The ground-state spin of Ni₅Cr₄ as a 9-site fragment of the face-centred cubic lattice

Sites 1, 3, 6, 7, 9 are Ni²⁺ (s = 1); sites 2, 4, 5, 8 are Cr³⁺ (s = 3/2). H = Σ J Sᵢ·Sⱼ over 13 bonds (model values, cm⁻¹):
J = 12 on 1–4, 1–7, 2–3, 2–5, 2–8, 4–7
J = 8 on 1–5, 3–8, 4–6, 5–7, 8–9
J = −8 on 3–9
J = 6 on 5–8
Without diagonalizing, which total spin from 0 to 11 has the least energy E(S)? M is the total Sᶻ.

Bounds are rounded outwards (lower ones down, upper ones up) unless marked “about”. Differences and the percentage come from the printed bounds.

Lieb–Mattis fails on the loop 1–4–7–1, with its 3 antiferromagnetic bonds. A best collinear state turns 3, 4, 5, 9 down and frustrates 1–7, 2–8, for an energy −201.5 + 2×39 = −123.5 and |M| = 1.

S(A) sums the spins on the sites A, and a ⊗ b → c gives the sizes of two spins and of their sum. In a coupled state Sᵢ acts as gᵢS(A) (projection theorem), with g = 1 at first. Joining A to B adds the energy K times the product S(A)·S(B), where K = Σ J gᵢgⱼ over the bonds between them:
  Align S(1,6,7) to 3: g = 1/3, inner bonds 12×1 = 12.
  Align S(3,5) to 5/2: g = 2/5 for s = 1 and 3/5 for s = 3/2.
  S₈ with S₉, 3/2 ⊗ 1 → 1/2: product (0.75 − 3.75 − 2)/2 = −2.5, K = 8, energy −20; g scales by (3.75 − 2.5)/0.75 = 5/3 and −2/3.
  S(1,6,7) with S₄, 3 ⊗ 3/2 → 3/2: product (3.75 − 12 − 3.75)/2 = −6, K = 2×12×(1/3) + 8×(1/3) = 32/3, energy −64; g scales by (12 − 6)/3.75 = 8/5 and −3/5.
  S(1,4,6,7) with S(3,5), 3/2 ⊗ 5/2 → 1: product (2 − 3.75 − 8.75)/2 = −5.25, K = 2×8×(8/15)×(3/5) = 5.12, energy −26.88; g scales by (3.75 − 5.25)/2 = −3/4 and 7/4.
  S₂ with S(8,9), 3/2 ⊗ 1/2 → 1: product (2 − 3.75 − 0.75)/2 = −1.25, K = 12×(5/3) = 20, energy −25; g scales by (3.75 − 1.25)/2 = 5/4 and −1/4.
  S(1,3…7) with S(2,8,9), 1 ⊗ 1 → 0: product (0 − 2 − 2)/2 = −2, K = 12×(7/10)×(5/4) + 8×(−5/12)×(7/10) − 8×(1/6)×(7/10) + 12×(21/20)×(5/4) + 6×(−5/12)×(21/20) = 2443/120, energy −2443/60.
So min E ≤ 12 − 20 − 64 − 26.88 − 25 − 2443/60 < −164.59, with S = 0. A matrix-product state certifies E(0) ≤ −174.62. Any sector with a lower bound above that is out.

Split H − 33M into solvable pieces, whose minima add up to a lower bound. M′ is a piece's own M:
  S₂·S₃ − 2M′ is least at 3/2 ⊗ 1 → 3/2: −1 − 2×(3/2) = −4
  S₂·S₅ − 2M′ is least at 3/2 ⊗ 3/2 → 1: −2.75 − 2×1 = −4.75
  −8 S₃·S₉ − 4M′ is least at 1 ⊗ 1 → 2: 8×(−1) − 4×2 = −16
  6 S₈·S₉ − 9M′ is least at 3/2 ⊗ 1 → 1/2: 6×(−2.5) − 9×(1/2) = −19.5
  5 S₂·S(3,5) − 10M′ is least at 3/2 ⊗ 5/2 → 1: 5×(−5.25) − 10×1 = −36.25
  4 S₄·S(1,6) − 10M′ is least at 3/2 ⊗ 2 → 3/2: 4×(−3) − 10×(3/2) = −27; likewise S₄·S(6,7)
  2 S₈·S(3,9) − 5M′ is least at 3/2 ⊗ 2 → 3/2: 2×(−3) − 5×(3/2) = −13.5
  3 S(1,4,7)² − 9M′ is least at spin 1/2: 3×0.75 − 9×(1/2) = −2.25
  3 S(1,5,7)² − 10M′ is least at spin 3/2: 3×3.75 − 10×(3/2) = −3.75
  3 S(2,3,8)² − 12M′ is least at spin 1: 3×2 − 12×1 = −6
  3 S(2,5,8)² − 7M′ is least at spin 1/2: 3×0.75 − 7×(1/2) = −1.25
  2 S(1,7)·S(4,5) − 4M′ is least at 2 ⊗ 3 → 1: 2×(−8) − 4×1 = −20
Bonds in several pieces get their full J: 6 + 4 + 2 = 12 on 1–4; 6 + 2 = 8 on 1–5, 3–8, 8–9; 2×6 = 12 on 1–7, 2–8; 6 + 5 + 1 = 12 on 2–3, 2–5; 2×4 = 8 on 4–6 (and bonds equivalent by symmetry). The pieces' fields total 2×10 + 9 + 4 = 33 on 1, 4, 7; 12 + 10 + 7 + 2×2 = 33 on 2; 12 + 10 + 5 + 4 + 2 = 33 on 3; 2×10 + 7 + 4 + 2 = 33 on 5; 2×10 = 20 on 6; 12 + 9 + 7 + 5 = 33 on 8; 9 + 5 + 4 = 18 on 9. The field missing on single spins costs at most 13×1 + 15×1 = 28. Subtract the squares' s(s+1) terms, 108.75. The sum is −4 − 4.75 − 16 − 19.5 − 36.25 − 2×27 − 13.5 − 2.25 − 3.75 − 6 − 1.25 − 20 − 28 − 108.75 = −318, so at M = S, E(S) ≥ −318 + 33S. That reaches −174.62 at S ≈ 4.34, and excludes S ≥ 5.

A moment bound minimizes ⟨H⟩ requiring only ⟨O†O⟩ ≥ 0 for spin polynomials O of a given degree (at degree 3, scalars and vectors on connected sites), and that S² acts as S(S+1) in the moments used. Optimality adds two facts about a sector's lowest state: ⟨[H, Sᵢ·Sⱼ×Sₖ]⟩ = 0, and ⟨[O, [H, O]]⟩ ≥ 0 for O = Σ c Sᵢ·Sⱼ. Certified bounds on E(S) (costs are for S = 0), with a dash where one wasn't run:
S | multiplets | degree 1 (29 moments, <0.1 s) ≥ | degree 2 (492, 0.3 s) ≥ | + optimality (492, 0.5 s) ≥ | + degree 3 (1573, 3 s) ≥ | trial ≤
0 | 451 | −229.91 | −176.06 | −175.64 | −174.71 | −174.62
1 | 1220 | −231.02 | −175.17 | −174.75 | −173.47 | −173.03
2 | 1650 | −226.41 | −169.47 | – | – | –
3 | 1681 | −216.34 | −157.25 | – | – | –
4 | 1402 | −199.70 | −139.21 | – | – | –
The spins not listed are already excluded.

Degree 1 removes none; degree 2 removes S = 2, 3 and 4; optimality removes none; degree 3 removes S = 1. E(0) is enclosed to 0.09 cm⁻¹ (0.052% of 174.62). So the ground state has S = 0, and not the collinear 1. The lowest level of another spin lies between −173.47 + 174.62 = 1.15 and −173.03 + 174.71 = 1.68 cm⁻¹ higher. In H − hM, no higher spin crosses before h = 1.15 cm⁻¹, about 1.2 T at g = 2 (0.9337 cm⁻¹ per tesla).

Uncertified, symmetrized ⟨Sᵢ·Sⱼ⟩ at S = 0 in the last relaxation (trial state in brackets), for one bond of each symmetry class: −1.98 (−1.98) on 1–4, −1.81 (−1.80) on 1–5, 1.00 (1.00) on 1–7, −1.51 (−1.51) on 2–3, −2.47 (−2.47) on 2–5, −1.24 (−1.24) on 2–8, −0.88 (−0.88) on 3–8, 0.75 (0.75) on 3–9, −1.99 (−1.99) on 4–6, −0.37 (−0.38) on 5–8, −2.07 (−2.06) on 8–9.